Temple's bound with a proved gap for an 11-site piece of the triangular lattice in the Hubbard model

The sites, with one orbital each, lie on a triangular grid:

 1   2   3   4   5
   6       7   8   9
        10      11

The 16 nearest-neighbour bonds are 1–2–3–4–5, 7–8–9, 1–6, 2–6, 3–7, 4–7, 4–8, 5–8, 5–9, 7–10, 8–11 and 9–11. The Hamiltonian is H = −t Σ hᵢⱼ + U Σ nᵢ↑nᵢ↓, where hᵢⱼ = Σσ (c†ᵢσ cⱼσ + h.c.) hops along a bond. Here t = −1 and U = 0.75, so energies are in units of |t|.

With seven electrons and total spin 3/2, this finite lattice model has 20,328 multiplets, with energies E₀ ≤ E₁ ≤ …. We bound E₀ from both sides, using only products of the Hamiltonian with vectors.

Bounds are rounded outwards: lower ones (including Temple's ρ) down, and upper ones (the mean energies) up. Differences and percentages come from the printed numbers.

Temple's inequality says that a state with mean energy m and variance σ² gives E₀ ≥ m − σ²/(ρ − m), provided that m < ρ ≤ E₁. It follows from ⟨(H − E₀)(H − ρ)⟩ ≥ 0. A Ritz value for E₁ is an upper bound, so it can't serve as ρ. But the repulsion is positive, so no level Eⱼ falls as U grows, and at U = 0 all are known. The one-electron levels are −2.1069, −1.8527, −1.2986, −1.2052, −1, −0.4501, 0.1183, 0.4943, 1.6171, 2.2251 and 3.4587. Listing their occupations from the lowest up, the free quartets begin:

level | occupations | energy
E₀ | 22111 | −11.4230
E₁ | 221101 | −10.8731
E₂ | 21211 | −10.8689
E₃ | 21121 | −10.7755
E₄ | 221011 | −10.6679
E₅ | 12211 | −10.6147
E₆ | 220111 | −10.5745
E₇ | 21112 | −10.5703
E₈ | 12121 | −10.5213
E₉ | 212101 | −10.3190

The free E₁ gives ρ = −10.874, but at U = 0.75 the best trial state has m = −10.808736, which is above it. So start from E₉ ≥ −10.319 and raise U in steps, with the start and the steps planned from the numerical low spectrum up to the final U. Eⱼ ≥ x means that at most j levels lie below x, so finding i of them in a window under x leaves at most j − i below the window, there and at all larger U. Residuals verify each value to 10⁻⁴ (0.2 s in all, without the planning).

U | known | eigenvalues found below that | conclusion
0.2 | E₉ ≥ −10.319 | −10.3539, −10.3658, −10.3920, −10.4368, −10.4949 | E₄ ≥ −10.495
0.3 | E₄ ≥ −10.495 | −10.5202, −10.5623, −10.5880 | E₁ ≥ −10.589

So ρ = −10.589 is valid at U = 0.75, whereas such a chain from E₄ or E₅ is estimated to end near −10.77 or −10.73. The trial states are Lanczos vectors grown from the free ground quartet, which has Σ⟨nᵢ↑nᵢ↓⟩ = 2×0.0096 + 0.0748 + 0.0986 + 0.1601 + 0.1033 + 0.1652 + 0.1522 + 0.0696 + 0.0163 + 0.0391 = 0.8984, and so m ≈ −11.4230 + 0.75×0.8984. The tridiagonal matrix begins with −10.75, −5.05, −4.01, −3.36, −0.55 on its diagonal and 0.50, 2.70, 3.18, 3.76 beside it. Lehmann's bound is Temple's for the vector of the same Krylov space that makes it highest. Widths are shares of the 0.0595 that m gains in all.

Lanczos steps | m ≥ E₀ | σ² | ρ − m | Temple | width | Lehmann | width
0 | −10.7492 | 0.253 | 0.1602 | −12.33 | 2657% | −12.33 | 2657%
1 | −10.793 | 0.0558 | 0.204 | −11.07 | 466% | −11.02 | 382%
2 | −10.803 | 0.0183 | 0.214 | −10.889 | 145% | −10.864 | 103%
3 | −10.8066 | 0.00817 | 0.2176 | −10.845 | 65% | −10.830 | 39%
4 | −10.8077 | 0.00399 | 0.2187 | −10.826 | 31% | −10.8176 | 17%
6 | −10.80849 | 0.000742 | 0.21949 | −10.8119 | 5.7% | −10.8103 | 3.0%
8 | −10.80866 | 0.000236 | 0.21966 | −10.8098 | 1.9% | −10.80911 | 0.76%
10 | −10.80871 | 0.000077 | 0.21971 | −10.80907 | 0.61% | −10.80886 | 0.25%
12 | −10.8087314 | 0.0000215 | 0.2197314 | −10.808830 | 0.17% | −10.808773 | 0.070%
15 | −10.808736 | 0.0000027 | 0.219736 | −10.808749 | 0.022% | −10.808742 | 0.010%

Taking E₀ ≈ −10.808736, after one step the upper bound is off by 0.016 and Temple's by 0.26. The inequality allows the admixed states to sit at ρ, 0.220 above E₀, while their typical excitation energy σ²/(m − E₀) is 0.0558/0.016 ≈ 3.5. The numerical E₁ ≈ −10.217 in place of ρ would narrow Temple's last bracket by a factor of 2.69. Temple's last bound is −10.808749, and Lehmann's best gives −10.808742 ≤ E₀ ≤ −10.808736. This quartet is nondegenerate, with the next at least 0.219736 higher.